Three different atoms in a one-dimensional trap

Atoms A, B and C of masses 6, 1 and 3 move on a continuous line, each in a harmonic trap with ħ = ω = 1. Pairs repel by gδ(x − x′), with g(AB) = 5, g(AC) = 3 and g(BC) = 1. E is the lowest level of even parity of the internal motion, without the centre of mass's ½.

Bounds are rounded outwards (lower ones down, upper ones up). Gaps come from the printed numbers.

In mass-scaled coordinates this is a plane oscillator, where a pair of reduced mass μ makes a δ line of strength γ = g√μ: 5√(6/7) = 4.6291 for AB, 3√2 = 4.2426 for AC and 1√(3/4) = 0.86603 for BC. Each ordering fills a wedge of angle φ, with cos²φ = (6/7) × 2/6² = 1/21 (77.40°) for BAC, cos²φ = (6/7) × (3/4)/1² = 9/14 (36.70°) for ABC and cos²φ = 2 × (3/4)/3² = 1/6 (65.91°) for ACB. Free levels are 1, 3, 3, 3, 5, 5, 5, 5, …, and hard cores on all three pairs give 1 + 180°/77.40° in BAC, so 1 ≤ E ≤ 3.326.

In the free state with (0, 0) quanta along and across AB, √π V = 4.6291 + 4.2426 + 0.86603 ≈ 9.738, so first order estimates 1 + 9.738/√π = 6.494, beyond even the hard-core value.

Weinstein weakens each line by letting it act on only n Hermite modes. With G their free resolvent, each negative eigenvalue of 1/γ + G(ε) is a level lifted above ε. Take ε = 2.3 and the mode exp(−x²/2), which leaves 1.8 for the motion across. On one line G = Γ(−0.65)/2Γ(−0.15) = 0.26408. Between lines √π G = Σⱼ C(2j, j) 4⁻ʲ cos²ʲφ/(2j + 1 − ε):
AB and AC: −1/1.3 + (1/42)/0.7 + (1/1176)/2.7 + 3.37×10⁻⁵/4.7 + 1.41×10⁻⁶/6.7 + …, so the whole series gives G = −0.41462
AB and BC: −1/1.3 + (9/28)/0.7 + (243/1568)/2.7 + 0.0830/4.7 + 0.0467/6.7 + …, so G = −0.12515
AC and BC: −1/1.3 + (1/12)/0.7 + (1/96)/2.7 + (5/3456)/4.7 + 0.000211/6.7 + …, so G = −0.36446.
On AB, AC and BC, 1/γ + G = [[0.21602 + 0.26408, −0.41462, −0.12515], [−0.41462, 0.23570 + 0.26408, −0.36446], [−0.12515, −0.36446, 1.15470 + 0.26408]], with eigenvalues −0.0097, 0.862 and 1.55. Of one free level under 2.3, none can stay, so E ≥ 2.3. At 2.35, [[0.530, −0.397, −0.088], [−0.397, 0.549, −0.343], [−0.088, −0.343, 1.468]] lifts zero of one, too few.

Rayleigh–Ritz with polynomials in each wedge's polar coordinates gives upper bounds. Gaps are relative to the shift from 1, about 1.78.
n | trial functions | lower | upper | gap | time
1 | 7 | 2.30 | 2.95 | 37% | 90 ms
2 | 19 | 2.742 | 2.787 | 2.5% | 0.12 s
4 | 61 | 2.7786 | 2.7850 | 0.36% | 0.14 s
8 | 127 | 2.7835 | 2.7850 | 0.084% | 0.23 s
16 | 271 | 2.78458 | 2.78499 | 0.023% | 0.53 s
32 | 433 | 2.78486 | 2.78499 | 0.0073% | 1.3 s
So 2.78486 ≤ E ≤ 2.78499. Eight modes give 2.061 without AB (whose trial ⟨V⟩ is 0.146), 1.943 without AC (whose trial ⟨V⟩ is 0.222) and 2.471 without BC (whose trial ⟨V⟩ is 0.176).

The same methods enclose the other low levels of this symmetry.
level | free | bounds (lower at n = 8) | all cores hard
second | 3 | [3.229128, 3.229131] | 1 + 180°/65.91° ≈ 3.731 in ACB
third | 3 | [4.44511, 4.44539] | 3 + 180°/77.40° ≈ 5.326 in BAC
fourth | 3 | [4.6724, 4.6771] | 1 + 360°/77.40° ≈ 5.651 in BAC
fifth | 5 | [5.211166, 5.211181] | 3 + 180°/65.91° ≈ 5.731 in ACB
sixth | 5 | [5.392488, 5.392499] | 1 + 180°/36.70° ≈ 5.905 in ABC

Scaling all couplings:
g(AB), g(AC), g(BC) | lower at n = 16 | upper
0.5, 0.3, 0.1 | 1.463693 | 1.463729
2.5, 1.5, 0.5 | 2.36690 | 2.36731
10, 6, 2 | 3.09586 | 3.09612
50, 30, 10 | 3.293975 | 3.294029